Bottom of the lowest band, from local energies, in a body-centred tetragonal lattice with space group I4₁/amd

A particle in the infinite continuum has H = −∇² + V, where

V = 4 C₁ + 2 C₂
C₁ = cos x cos z − sin y sin z
C₂ = cos 2x − cos 2y

The coordinates are the phases bᵢ·r of the conventional cell's reciprocal basis, so ∇² = ∂x² + ∂y² + 0.75∂z², with energies in units of ħ²b₁²/2m. Reciprocal vectors G = (h, j, l) have integer entries with h + j + l even, and |G|² = h² + j² + 0.75l². Bound the least energy E₀, which is measured from V's mean.

Bounds are rounded outwards (lower ones down, upper ones up). Percentages come from the printed numbers.

Term by term V ≥ −(4×2 + 2×2) = −12, and subdividing the cell proves V ≥ v = −5.01. To improve on E₀ ≥ −5.01, write H = (∇ + ∇S)†·(∇ + ∇S) + ε, with S real and periodic. Here ε = V + ∇²S − |∇S|² is the local energy of exp(−S). The first term is nonnegative and annihilates exp(−S), so min ε ≤ E₀ ≤ max ε (Barta).

Build S from C₁ and C₂. Each symmetrized wave C below has −∇²C = tC, so its coefficient in ∇Cᵢ·∇Cⱼ is that in CᵢCⱼ times (tᵢ + tⱼ − t)/2.

wave | t | size at most
C₁ | 1.75 | 2
C₂ | 4 | 2
C₃ = cos x sin y sin 2z | 5 | 1
C₄ = cos 2x sin y sin z + cos x cos 2y cos z | 5.75 | 2
C₅ = cos 2x cos 2z + cos 2y cos 2z | 7 | 2
C₆ = cos 2x cos 2y | 8 | 1
C₇ = cos 3x cos z + sin 3y sin z | 9.75 | 2
C₈ = cos 4x + cos 4y | 16 | 2

C₁² = 1/2 + (1/4) C₂ − C₃ + (1/4) C₅, so |∇C₁|² = 7/8 − (1/16) C₂ + (3/4) C₃ − (7/16) C₅
C₁C₂ = (1/2) C₁ − C₄ + (1/2) C₇, so ∇C₁·∇C₂ = C₁ − C₇
C₂² = 1 − 2 C₆ + (1/2) C₈, so |∇C₂|² = 4 − 2 C₈

For S = s₁C₁ + s₂C₂, ε has mean −0.875 s₁² − 4 s₂², and its terms include C₁ times 4 − 1.75 s₁ − 2 s₁s₂ and C₂ times 2 − 4 s₂ + 0.0625 s₁².

The coefficients 16/7 and 0.5 would make ∇²S cancel V. Tuned for a term-by-term estimate, S = 0.67 C₁ + 0.5 C₂ gives
ε = −1.3927875 + 2.1575 C₁ + 0.02805625 C₂ − 0.336675 C₃ + 0.19639375 C₅ + 0.67 C₇ + 0.5 C₈.
The waves add up to at most 7.441 in size, so E₀ ≥ −8.84, which is no better than v.

Tuned for the true minimum, S = 0.87 C₁ + 0.3 C₂ gives
ε = −1.0222875 + 1.9555 C₁ + 0.84730625 C₂ − 0.567675 C₃ + 0.33114375 C₅ + 0.522 C₇ + 0.18 C₈.
Subdivision proves −2.63 ≤ ε ≤ 5.2 everywhere.

Since min ε is concave in S, it can be maximized numerically, and then proved by subdivision. The listed waves join S in order of their terms' sizes in the last ε above. The shortfall is measured from the upper end of −2.2515 ≤ E₀ ≤ −2.2514, which Ritz's method and a Schur complement give in 702 fully symmetric functions (the ground state is positive, so it has that symmetry).

waves in S | rounded coefficients of C₁, C₂ | E₀ ≥ | relative shortfall | time
C₁ and C₂ | 0.87, 0.30 | −2.63 | 17% | 0.3 s
+ C₅, C₇ | 0.90, 0.32 | −2.59 | 15% | 2.0 s
+ C₃, C₄, C₆, C₈ | 1.1, 0.38 | −2.324 | 3.2% | 0.8 s
+ 8 more from the previous row's ε | 1.2, 0.41 | −2.275 | 1.0% | 1.4 s

The dual of the first row minimizes the energy over densities subject only to the uncertainty relation ⟨−∇²⟩ ≥ (49/64) ⟨C₁⟩²/⟨7/8 − (1/16) C₂ + (3/4) C₃ − (7/16) C₅⟩ and those for other mixtures of C₁ and C₂. These means are uncertified:

mean of | relaxed density | ground state
C₁ | −0.60 | −0.61
C₂ | −0.49 | −0.33
−∇² | 0.76 | 0.84

Second-order perturbation theory gives −4²×(1/2)/1.75 − 2²×1/4 ≈ −5.571, which is provably too low, by about 147% of |E₀|.